Using the spin of an open shell in a 2-RDM bound: 5 electrons in 5 orbitals of the radical C[C]([Na])[SiH3] with its C1–C2 bond stretched to 2.35 Å

The radical C₂H₆NaSi (SMILES C[C]([Na])[SiH3], with its heavy atoms numbered from the left), with its C1–C2 bond stretched from 1.51 to 2.35 Å. Bond lengths in Å: C2–Na 2.33. We keep 5 electrons in 5 localized ROHF/6-31G orbitals of the doublet, and freeze the other 38. Filled in the mean field: 1 = σ(C2–Na), 2 = σ(C1–C2). Half filled: 3 = p(C2). Empty: 4 = σ*(C2–Na), 5 = σ*(C1–C2).

H = Σ h_pq E_pq + ½ Σ (pq|rs)(E_pq E_rs − δ_qr E_ps), where E_pq = a_p†a_q + b_p†b_q, and a and b annihilate up and down electrons. Our bounds are for this finite model, defined by these rounded integrals, with h_pq = h_qp, (pq|rs) = (qp|rs) = (rs|pq) and all others zero. Repulsion integrals under 4 were replaced by their mean field. All energies are in millihartree.
h11 = −2090, h22 = −1717, h33 = −1812, h44 = −1023, h55 = −1655, h12 = −104, h13 = 14, h14 = −305, h15 = 51, h23 = 8, h24 = 4, h25 = 298, h34 = −18, h35 = 9, h45 = 23
(11|11) = 576, (11|22) = 323, (11|33) = 467, (11|44) = 301, (11|55) = 409, (22|22) = 457, (22|33) = 330, (22|44) = 205, (22|55) = 451, (33|33) = 498, (33|44) = 260, (33|55) = 405, (44|44) = 225, (44|55) = 234, (55|55) = 508
(12|12) = 24, (13|13) = 71, (14|14) = 55, (15|15) = 45, (23|23) = 14, (24|24) = 4, (25|25) = 147, (34|34) = 11, (35|35) = 20, (45|45) = 7
(11|14) = 118, (11|15) = 10, (11|25) = −125, (11|34) = 5, (11|35) = −9, (22|12) = 30, (22|14) = 50, (22|15) = −33, (22|25) = 30, (22|34) = 4, (22|35) = 6, (33|12) = 10, (33|13) = −14, (33|14) = 91, (33|15) = −5, (33|23) = −8, (33|25) = −117, (33|34) = 7, (33|35) = −4, (44|14) = 28, (44|15) = 4, (44|25) = −47, (55|12) = 26, (55|13) = −4, (55|14) = 84, (55|15) = −29, (55|25) = −31, (55|34) = 7
(12|14) = 4, (12|15) = −32, (12|25) = −5, (12|45) = −9, (13|15) = −4, (13|23) = 10, (13|34) = 10, (13|35) = −11, (14|25) = −39, (14|34) = 4, (15|24) = −6, (15|45) = 15, (23|25) = 7, (23|35) = −15, (24|45) = −4, (25|35) = 5, (25|45) = 5

How cheaply can we narrow the window on the energy E of the lowest doublet, and how much comes from its spin alone? The variational 2-RDM (two-electron reduced density matrix) lower bound, or bootstrap, is a semidefinite program. Its unknowns are the one- and two-body moments (expectation values), and it minimizes ⟨H⟩ under conditions that the true state meets. The moments that it finds, the minimizer, need not be those of any state. They can be taken real, and averaged over spin rotations. For an open shell, averaging over rotations makes the program smaller but the bound weaker. We start with the sum rules ⟨N⟩ = 5, ⟨E_pq N⟩ = 5⟨E_pq⟩ and ⟨S²⟩ = ¾, and with ⟨O†O⟩ ≥ 0 for every O that removes two electrons (the P condition), adds two (Q) or moves one (G). Our plan from the start is to take the state with Sz = S in place of the average over rotations. In the first step we compare that with some cheap conditions, and then we set a target for the gap. At each later step we try further conditions, going on to larger ones, up to a limit, if none gains much. We shortlist them by their results, and from that list keep the cheapest that meets the target, or else the cheapest that gains at least nine tenths as much as the best.

For orbital 1, say, α1 = a1†a1, β1 = b1†b1, α1′ = 1 − α1, n1 = E11, m1 = 2 − n1, S1 is its spin, and s1 and d1 project on single and double occupation. A configuration lists the number of electrons in each orbital. The upper bound comes from a trial state, here the lowest doublet eigenvector, at −5687.135. Its main configurations, with their weights rounded down, are 22100 92.0%, 20102 4.8%, 21101 1.4%, 11111 0.61%, 12110 0.36%, 02120 0.33%. Numbers are computed in floating point unless they are called proved. Proved bounds are rounded outwards. Unproved energies and gains can be off by 1 in their last digit, as we round them so that they add up. Working uses the printed numbers, an expectation value given without working uses the unrounded moments, and a 0 may be a small number rounded.

Step 1. P, Q and G give −5694.120, which leaves a gap of 6.985. We show a few of the moments, rounded, in units of 10⁻⁴. We mostly pick ones that differ a lot from the trial state's, or that a test below depends on.
moment | meaning | trial state | minimizer
d5 | σ*(C1–C2) doubly occupied | 510 | 597
n4 | electrons in σ*(C2–Na) | 186 | 332
S1·S5 | spin correlation of σ(C2–Na) and σ*(C1–C2) | 16 | 40
S3·S5 | spin correlation of p(C2) and σ*(C1–C2) | −2 | 101
E52 | an electron from σ(C1–C2) to σ*(C1–C2) | −574 | −572
E32E53 | electrons from σ(C1–C2) to p(C2) and from p(C2) to σ*(C1–C2) | 1864 | 2581
E41E52 | electrons from σ(C2–Na) to σ*(C2–Na) and from σ(C1–C2) to σ*(C1–C2) | 1293 | 1806
Against the trial state, the minimizer changes the terms of H that move no electrons by +9.25. Among the others, it saves most on moving an electron from σ(C1–C2) to σ*(C1–C2) (−3.50), then two electrons from σ(C2–Na) and σ(C1–C2) to σ*(C2–Na) and σ*(C1–C2) (−3.49), then a pair from σ(C2–Na) to σ*(C2–Na) (−2.75).

In this step we search separately for inequalities that involve the total spin, and reserve up to two numbered tests for them, even if other kinds of test promise more. To find the other numbered tests, we scan thousands of simple inequalities and equations at the minimizer, and pick a few that it breaks, favouring short ones with a large estimated gain.

(1) While σ*(C1–C2) holds one electron, the other orbitals have spin 0 or 1, to make ½ in all. Then S5·S = ½(S² + S5² − (S − S5)²) is ¾ or −¼. So S5·S ≤ ¾ s5.
⟨S5·S⟩ = ⟨¾ s5 + S1·S5 + S2·S5 + S3·S5 + S4·S5⟩ = ¾(136) + 40 + (−29) + 101 + (−73) = 141
⟨¾ s5 − S5·S⟩ = ¾(136) − 141 = −39, which is impossible. The trial state gives 38. Mixing in 39/77 ≈ 51% of the trial state would repair it, so alone it can close at most that much of the gap.

Erdahl's T2 condition is ⟨O†O + OO†⟩ ≥ 0 for any sum O of products of a creator followed by two annihilators. The three-body terms cancel.
(2) This tests the amplitude for moving an electron from σ(C1–C2) to σ*(C1–C2) with the T2 operators u = b5†b3a5, v = a2†a3a5 and w = b5†b2a3, writing (u,v) for ⟨u†v + vu†⟩.
(u,u) = ⟨β3α5β5′ + β3′α5′β5⟩ = ⟨β5 + β3α5 − β3β5 − α5β5⟩ = 665 + 292 − 359 − 597 = 1
(v,v) = ⟨α2′α3α5 + α2α3′α5′⟩ = ⟨1 − α2′ − α3 − α5 + α2′α3 + α2′α5 + α3α5⟩ = 10000 − 650 − 5000 − 665 + 354 + 630 + 359 = 5028
(w,w) = ⟨β2α3β5′ + β2′α3′β5⟩ = ⟨α3 − β2′α3 + β2′β5 − α3β5⟩ = 5000 − 283 + 630 − 292 = 5055
(u,v) = ⟨a3†b5†b3a2⟩ = 765
(u,w) = ⟨a5†b3†b2a3⟩ = 765
(v,w) = ⟨−a5†b5†b2a2⟩ = 2226
For O = 10u − v − w, (O,O) = 100(1) + 5028 + 5055 − 20(765) − 20(765) + 2(2226) = −15965, which is impossible. The trial state gives 3987.

(3) The spin of p(C2) can couple to σ*(C1–C2) only while that holds one electron, and S3·S5 is −¾ in a singlet and ¼ in a triplet. So S3·S5 ≤ ¼ s5.
⟨¼ s5 − S3·S5⟩ = ¼(136) − 101 = −67, which is impossible. The trial state gives 55.

T1 is like T2, but for products of three annihilators. Braces limit O to some orbitals. Three sets in braces give the orbitals for each of O's three factors. Doublet or quartet limits O to that spin. We can ask that a few orbitals have a positive reduced density matrix, with only the electron numbers and spins that the other orbitals can complete. Its higher moments are new unknowns, shared with any other condition on those orbitals.
A condition's cost is its number of Lagrange multipliers: one for an equation or inequality, and r(r + 1)/2 for each spin block with r rows, which makes 1000 for P, Q and G. Its least eigenvalue is that of its matrix at the current minimizer, in the moments' units, with a row for each distinct product of operators. Its gain is the rise in the bound when we add it and solve again. A density matrix has a row for each allowed state. Higher moments are chosen to make the least eigenvalue as large as possible, even where kept conditions share them.
Instead of averaging over rotations, we can take the member |ψ⟩ of the multiplet with Sz = S. Its up and down moments are then separate unknowns, the sum rules say that N↑ − 3, N↓ − 2 and S₊ = Σ a_p†b_p annihilate it, and each block has one change in Sz instead of one spin.
To search for good orbitals for a type of condition, we estimate the gains of many choices, solve with up to three of the most promising, and list the best. Other candidates may just take the orbitals of a numbered test. In all we solve with 15 conditions, and list 9.
condition | cost | least eigenvalue | gain
(1) alone | 1 | – | 0.045
(1) for every choice of orbitals | 5 | – | 0.045
density matrix of {3,5} | 15 | −34 | 0.115
T2 on {3,5} | 39 | −69 | 0.053
quartet T2 on {2,3,5} | 45 | −99 | 0.885
(2) for every choice of orbitals | 60 | – | 0.737
T1 on {2,5}{1,2,5}{1,3,5} | 146 | −224 | 2.570
doublet T1 on {2,5}{1,2,3}{2,4,5} | 231 | −218 | 3.382
P, Q and G for Sz = S | 2795 | – | 4.080
Taking Sz = S gains most in this table, but we put a low cap on the others' cost. Adding all of T1 instead would gain 6.102 at a cost of 875. As planned, we take Sz = S from now on, and the gap falls to 2.905. We set a target of 0.3.

Step 2.
moment | meaning | trial state | minimizer
m2n4 | holes in σ(C1–C2) times electrons in σ*(C2–Na) | 96 | 278
n4n5 | electrons in σ*(C2–Na) times electrons in σ*(C1–C2) | 92 | 279
α1 − β1 | spin density of σ(C2–Na) | 52 | 67
α3 − β3 | spin density of p(C2) | 9808 | 9781
E41² | a pair from σ(C2–Na) to σ*(C2–Na) | −1215 | −1592

The negative eigenvalues of the whole T1 matrix, over spin orbitals, add up to −812 in those units, with most weight on products of the orbitals 124 (10%), 245 (9%), 125 (8%) and 145 (6%). Those of T2 add up to −4015, led by 5†14 (6%), 5†24 (5%), 2†15 (5%) and 2†14 (4%).

(4) This tests the spins and occupations of σ(C1–C2), σ*(C2–Na) and σ*(C1–C2) with the T1 operators u = a2b4a5 and v = b2a4a5.
(u,u) = ⟨α2β4α5 + α2′β4′α5′⟩ = ⟨α2′ − α2′β4 − α2′α5 + β4α5⟩ = 620 − 80 − 617 + 86 = 9
(v,v) = ⟨β2α4α5 + β2′α4′α5′⟩ = ⟨β2′ − β2′α4 − β2′α5 + α4α5⟩ = 632 − 90 − 610 + 66 = −2, which is already impossible
(u,v) = ⟨−a2†b4†b2a4⟩ = 25
For O = u − v, (O,O) = 9 + (−2) − 2(25) = −43, which is impossible. The trial state gives 7.6.

T2′ extends T2 by letting each of its two squares add its own single annihilators, on any of the same orbitals, to O. Spin-resolved P, Q and G count only the part of O|ψ⟩ whose spin equals its Sz = M ≥ 0. With O′ = [S₊, O] and O″ = [S₊, O′], its squared norm is ⟨O†O⟩ − ⟨O′†O′⟩/(2M + 2) + ⟨O″†O″⟩/(2(2M + 2)(2M + 3)). The quadrupole sum rules say that all two-body operators of spin 2 have zero expectation in a doublet.
We solve with 18 conditions, and list 12.
condition | cost | least eigenvalue | gain
(4) with any coefficients | 3 | −22 | 0.069
T1 on {2}{4}{5} | 14 | −22 | 0.071
density matrix of {1,5} | 26 | – | 0.059
quadrupole sum rules | 55 | – | 0.087
T1 on {1,2,5} | 92 | −24 | 0.344
T2 on {1,4}†{2,5}{2,5} | 116 | −38 | 0.454
T2′ on {4}†{2}{4,5} | 162 | −20 | 0.046
density matrix of {1,2,5} | 205 | – | 1.079
spin-resolved Q | 380 | −11 | 0.066
spin-resolved P | 380 | −24 | 0.052
T2 on {1,2,4,5}†{2,5}{2,5} | 440 | −39 | 0.519
spin-resolved G | 1600 | −32 | 0.273
We keep the density matrix of {1,2,5}, and the gap falls to 1.826.

Step 3.
moment | meaning | trial state | minimizer
n4 | electrons in σ*(C2–Na) | 186 | 245
m1n4 | holes in σ(C2–Na) times electrons in σ*(C2–Na) | 261 | 362
α1 − β1 | spin density of σ(C2–Na) | 52 | 69
α3 − β3 | spin density of p(C2) | 9808 | 9779
E41² | a pair from σ(C2–Na) to σ*(C2–Na) | −1215 | −1442

The negative eigenvalues of T1 add up to −577, led by 124 (11%), 245 (10%), 145 (8%) and 125 (7%). Those of T2 add up to −2678, led by 5†24 (5%), 5†25 (4%), 2†15 (4%) and 5†14 (4%).

(5) In a doublet, the spins of σ(C2–Na) and σ*(C1–C2) are correlated equally along every axis, since 3 S1z S5z − S1·S5 has spin 2, which can't couple ½ to ½.
⟨3 S1z S5z − S1·S5⟩ = ⟨−½ α1′α5 + ½ β1′α5 + ½ α1′β5 + a1†b5†b1a5 − ½ β1′β5⟩ = −½(56) + ½(73) + ½(36) + (−16) − ½(53) = −16, which is impossible.

(6) This tests the amplitude for moving two electrons from σ(C2–Na) and σ*(C2–Na) to σ(C1–C2) and σ*(C1–C2) with the T1 operators u = b1a2b4, v = b1b2a4, w = a1b4b5 and x = a2b2b5.
(u,u) = ⟨β1α2β4 + β1′α2′β4′⟩ = ⟨β4 + β1′α2′ − β1′β4 − α2′β4⟩ = 134 + 51 − 131 − 44 = 10
(v,v) = ⟨β1β2α4 + β1′β2′α4′⟩ = ⟨α4 + β1′β2′ − β1′α4 − β2′α4⟩ = 111 + 52 − 81 − 67 = 15
(w,w) = ⟨α1β4β5 + α1′β4′β5′⟩ = ⟨α1′ − α1′β4 − α1′β5 + β4β5⟩ = 97 − 62 − 36 + 27 = 26
(x,x) = ⟨α2β2β5 + α2′β2′β5′⟩ = ⟨β5 + α2′β2′ − α2′β5 − β2′β5⟩ = 555 + 518 − 518 − 540 = 15
(u,v) = ⟨−a2†b4†b2a4⟩ = 23
(u,w) = ⟨a1†b5†b1a2⟩ = 13
(u,x) = ⟨−b2†b5†b4b1⟩ = −3
(v,w) = 0
(v,x) = ⟨−a2†b5†b1a4⟩ = −17
(w,x) = ⟨a1†b4†b2a2⟩ = −11
For O = 2u − 2v − w − x, (O,O) = 4(10) + 4(15) + 26 + 15 − 8(23) − 4(13) − 4(−3) + 4(0) + 4(−17) + 2(−11) = −173, which is impossible. The trial state gives 24.7.

We solve with 21 conditions, and list 12. From a long list like this one we also drop some at random, but never the best of all.
condition | cost | least eigenvalue | gain
(6) with any coefficients | 10 | −18 | 0.099
quadrupole sum rules | 55 | – | 0.129
density matrix of {1,2,4} | 205 | – | 0.322
spin-resolved P | 380 | −15 | 0.041
spin-resolved Q | 380 | −9.2 | 0.042
T2 on {1,2,4}†{3}{2,5} | 384 | −19 | 0.126
T2 on {1,2,4,5}†{2,5}{2,5} | 440 | −22 | 0.130
T2′ on {1,2}†{4}{1,2,4} | 440 | −11 | 0.031
T1 on {1,2,4,5} | 620 | −33 | 0.789
density matrices of {1,2,4}, {1,3,4}, {1,4,5} and {2,4,5} | 820 | – | 0.504
T2′ on {1,4}†{2,5}{2,3,5} | 1098 | −30 | 0.301
spin-resolved G | 1600 | −38 | 0.235
The last addition has raised the gain of the quadrupole sum rules from 0.087 to 0.129. We keep T1 on {1,2,4,5}, and the gap falls to 1.037.

Step 4.
moment | meaning | trial state | minimizer
s3 | p(C2) singly occupied | 9994 | 9971
m2n5 | holes in σ(C1–C2) times electrons in σ*(C1–C2) | 2193 | 2255
α1 − β1 | spin density of σ(C2–Na) | 52 | 67
α3 − β3 | spin density of p(C2) | 9808 | 9770
E41E52 | electrons from σ(C2–Na) to σ*(C2–Na) and from σ(C1–C2) to σ*(C1–C2) | 1293 | 1392
Against the trial state, the minimizer changes the terms of H that move no electrons by +2.18. Among the others, it saves most on moving two electrons from σ(C2–Na) and σ(C1–C2) to σ*(C2–Na) and σ*(C1–C2) (−0.75), then an electron from σ(C2–Na) to σ*(C2–Na) (−0.53), then a pair from σ(C1–C2) to σ*(C1–C2) (−0.52).

The negative eigenvalues of T1 add up to −329, led by 134 (8%), 245 (7%), 125 (7%) and 135 (7%). Those of T2 add up to −1534, led by 5†25 (5%), 5†24 (4%), 5†14 (3%) and 2†25 (3%).

(7) In a doublet, the spins of σ*(C2–Na) and σ*(C1–C2) are correlated equally along every axis, since S4·S5 − 3 S4z S5z has spin 2, which can't couple ½ to ½.
⟨S4·S5 − 3 S4z S5z⟩ = ⟨−½ α4α5 + ½ β4α5 + ½ α4β5 − a4†b5†b4a5 − ½ β4β5⟩ = −5, which is impossible.

(8) This tests the amplitude for moving a pair from σ(C2–Na) to σ(C1–C2) with the T1 operators u = a2b2b5, v = b1a2b4, w = a1b1b5 and x = a2b2b3.
(u,u) = ⟨α2β2β5 + α2′β2′β5′⟩ = ⟨β5 + α2′β2′ − α2′β5 − β2′β5⟩ = 546 + 511 − 510 − 530 = 17
(v,v) = ⟨β1α2β4 + β1′α2′β4′⟩ = ⟨β4 + β1′α2′ − β1′β4 − α2′β4⟩ = 122 + 54 − 116 − 42 = 18
(w,w) = ⟨α1β1β5 + α1′β1′β5′⟩ = ⟨β5 + α1′β1′ − α1′β5 − β1′β5⟩ = 546 + 58 − 31 − 44 = 529
(x,x) = ⟨α2β2β3 + α2′β2′β3′⟩ = ⟨β3 + α2′β2′ − α2′β3 − β2′β3⟩ = 115 + 511 − 13 − 101 = 512
(u,v) = ⟨−b2†b5†b4b1⟩ = −5
(u,w) = ⟨a2†b2†b1a1⟩ = 75
(u,x) = ⟨b5†b3 − b5†b3α2′ − b5†b3β2′⟩ = 33 − 65 − 36 = −68
(v,w) = ⟨−a1†b5†b4a2⟩ = −67
(v,x) = ⟨−b1†b4†b3b2⟩ = 1
(w,x) = 0
For O = 17u − 6v − 3w + 2x, (O,O) = 289(17) + 36(18) + 9(529) + 4(512) − 204(−5) − 102(75) + 68(−68) + 36(−67) − 24(1) − 12(0) = −1320, which is impossible. The trial state gives 485. So alone it can close at most 1320/1805 ≈ 73% of the gap.

We solve with 18 conditions, and list 12.
condition | cost | least eigenvalue | gain
(8) alone | 1 | – | 0.017
quadrupole sum rules | 55 | – | 0.108
density matrix of {2,3,5} | 205 | – | 0.139
spin-resolved Q | 380 | −8.1 | 0.024
spin-resolved P | 380 | −9.2 | 0.013
T1 on {1,2,3,5} | 620 | −9.1 | 0.207
density matrices of {1,2,4}, {1,3,4}, {1,4,5} and {2,4,5} | 820 | – | 0.168
density matrices of {1,2,3}, {1,2,4}, {1,3,4} and {2,3,5} | 820 | – | 0.233
spin-resolved G | 1600 | −14 | 0.090
T2 on {1,2,4,5}†{2,3,5}{2,3,5} | 2508 | −13 | 0.110
all of T1 | 2660 | −25 | 0.696
T2′ on {1,2,4,5}†{2,3}{3,5} | 2706 | −11 | 0.074
We keep all of T1, and the gap falls to 0.341.

Step 5. The unit is now 10⁻⁵.
moment | meaning | trial state | minimizer
n4 | electrons in σ*(C2–Na) | 1863 | 2010
α2 − β2 | spin density of σ(C1–C2) | 10 | 49
α3 − β3 | spin density of p(C2) | 98076 | 98027
S1·S4 | spin correlation of σ(C2–Na) and σ*(C2–Na) | −468 | −529
E41E52 | electrons from σ(C2–Na) to σ*(C2–Na) and from σ(C1–C2) to σ*(C1–C2) | 12932 | 13501

The negative eigenvalues of T2 add up to −1113, led by 5†25 (17%), 2†25 (8%), 4†14 (6%) and 5†55 (5%).

(9) In a doublet, the spins of σ(C2–Na) and p(C2) are correlated equally along every axis, since S1·S3 − 3 S1z S3z has spin 2, which can't couple ½ to ½.
⟨S1·S3 − 3 S1z S3z⟩ = ⟨½ α1′α3 − ½ β1′α3 − ½ α1′β3 − a1†b3†b1a3 + ½ β1′β3⟩ = ½(822) − ½(1231) − ½(30) − (−119) + ½(176) = −12.5, which is impossible.

We solve with 9 conditions, and list 8.
condition | cost | least eigenvalue | gain
quadrupole sum rules | 55 | – | 0.022
density matrix of {1,2,4} | 205 | – | 0.012
spin-resolved Q | 380 | −8.0 | 0.010
spin-resolved P | 380 | −11 | 0.005
density matrices of {1,2,3}, {1,2,4}, {1,3,4} and {1,3,5} | 820 | – | 0.012
density matrices of {1,2,3}, {1,2,4}, {1,3,4} and {2,3,5} | 820 | – | 0.016
spin-resolved G | 1600 | −20 | 0.012
T2′ on {1,2,4,5}†{2,5}{1,2,4,5} | 6272 | −154 | 0.099
The last addition has cut the gain of the density matrices of {1,2,3}, {1,2,4}, {1,3,4} and {2,3,5} from 0.233 to 0.016. We keep T2′ on {1,2,4,5}†{2,5}{1,2,4,5}, and the gap falls to 0.242.

That meets the target. All three spin-resolved conditions and the quadrupole sum rules, in place of our additions, would leave 2.481. Leaving out each addition in turn would lose 0.000, 0.000, 0.617 and 0.099. So T1 on {1,2,4,5}, the costliest that the target can spare, could now be dropped, which would save 620 and leave a gap of 0.242. For comparison, P, Q and G for Sz = S would leave 0.344 with all of T1 at a cost of 2660, or 0.012 with all of T2′ at a cost of 36960.

For the conditions that we kept, the Lagrange multipliers write H as a constant plus terms with nonnegative expectation values (a sum-of-squares certificate, too long to print). Rounding them and the trial state, checking in exact arithmetic and rounding the result outwards proves −5687.377 ≤ E ≤ −5687.134.
Evaluating the certificate in the trial state shows where the remaining gap is, rounded so as to add up: 0.006 in P, 0.017 in Q, 0.106 in G, 0.054 in all of T1 and 0.059 in T2′ on {1,2,4,5}†{2,5}{1,2,4,5}. The other conditions have under 0.001 each.